A conformal image of the disc, of degree 9 and with twofold symmetry

The region is the image of |z| < 1 under f = z + z³/6 + z⁵/10 + z⁷/28 + z⁹/36. Bound the lowest eigenvalue λ of the continuum −∇² with a hard wall.

Bounds are rounded outwards (lower ones down, upper ones up). Gaps and percentages come from the printed bounds.

Here f′ = 1 + z²/2 + z⁴/2 + z⁶/4 + z⁸/4. As (1 − z²)f′ = 1 − z²/2 − z⁶/4 − z¹⁰/4 has a positive real part, f is close-to-convex and so one-to-one (Kaplan). Pulled back to the disc, with z = r exp(iθ), the problem is −∇²ψ = λ|f′|²ψ. The area is π(1 + 1/12 + 1/20 + 1/112 + 1/144) ≤ 1.14921π, so with j = 2.4048255…, Faber–Krahn gives λ ≥ j²/1.14921 ≥ 5.032. The trial state 1 − r² gives λ ≤ 1/(1/6 + 1/240 + 1/840 + 1/8064 + 1/15840) ≤ 5.807. The torsion function solves −∇²w₁ = |f′|² term by term:

source | term of w₁ | ∫source×w₁/π
1 | (1 − r²)/4 | 0.1327443
r⁴/4 | (1 − r⁶)/144 | 0.0056586
r⁸/4 | (1 − r¹⁰)/400 | 0.0022915
r¹²/16 | (1 − r¹⁴)/3136 | 0.0003093
r¹⁶/16 | (1 − r¹⁸)/5184 | 0.0001935
r² × cos 2θ | (r² − r⁴)/12 × cos 2θ | 0.0044105
r⁶/2 × cos 2θ | (r² − r⁸)/120 × cos 2θ | 0.0009098
r¹⁰/4 × cos 2θ | (r² − r¹²)/560 × cos 2θ | 0.0002484
r¹⁴/8 × cos 2θ | (r² − r¹⁶)/2016 × cos 2θ | 0.0000783
r⁴ × cos 4θ | (r⁴ − r⁶)/20 × cos 4θ | 0.0010144
r⁸/4 × cos 4θ | (r⁴ − r¹⁰)/336 × cos 4θ | 0.0001379
r¹²/4 × cos 4θ | (r⁴ − r¹⁴)/720 × cos 4θ | 0.0000867
r⁶/2 × cos 6θ | (r⁶ − r⁸)/56 × cos 6θ | 0.0001045
r¹⁰/4 × cos 6θ | (r⁶ − r¹²)/432 × cos 6θ | 0.0000328
r⁸/2 × cos 8θ | (r⁸ − r¹⁰)/72 × cos 8θ | 0.0000386

The last column adds up to m₁ ≤ 0.14826. The disc with the same torsional rigidity πm₁ has a lower level (Kohler-Jobin), so λ ≥ j²/√(8m₁) ≥ 5.3101. Iterate −∇²wₙ₊₁ = |f′|²wₙ exactly, with mₙ = ∫|f′|²wₙ/π and m₀ = area/π. Then wₙ has the energy m₂ₙ₋₁/m₂ₙ, an upper bound, and the variance m₂ₙ₋₂/m₂ₙ − (m₂ₙ₋₁/m₂ₙ)². From below, Payne–Rayner's (∫ψ)² ≥ (4π/λ)∫ψ² gives λ²ⁿ⁺¹ ≥ 4/m₂ₙ, and Temple can use λ₂ ≥ 10, twice Faber–Krahn's bound (Krahn–Szegő).

n | m₂ₙ₋₁ | m₂ₙ | variance | Payne–Rayner | Temple | upper | Temple's gap/upper | time so far
1 | 0.14825908 | 0.025600395 | 11.35 | 5.3860 | 3.094 | 5.792 | 47% | 4 ms
2 | 0.0045759488 | 0.00082346117 | 0.21 | 5.4611 | 5.509 | 5.557 | 0.86% | 20 ms
3 | 0.00014842032 | 2.6762223×10⁻⁵ | 0.0126 | 5.4855 | 5.5430 | 5.5459 | 0.052% | 90 ms

The best mixtures of the first two, three and four iterates put λ in [5.523, 5.549], [5.54474, 5.54505] and [5.545012, 5.545015]. Against the last upper bound, Faber–Krahn is 9.3% too low, and Kohler-Jobin 4.2%.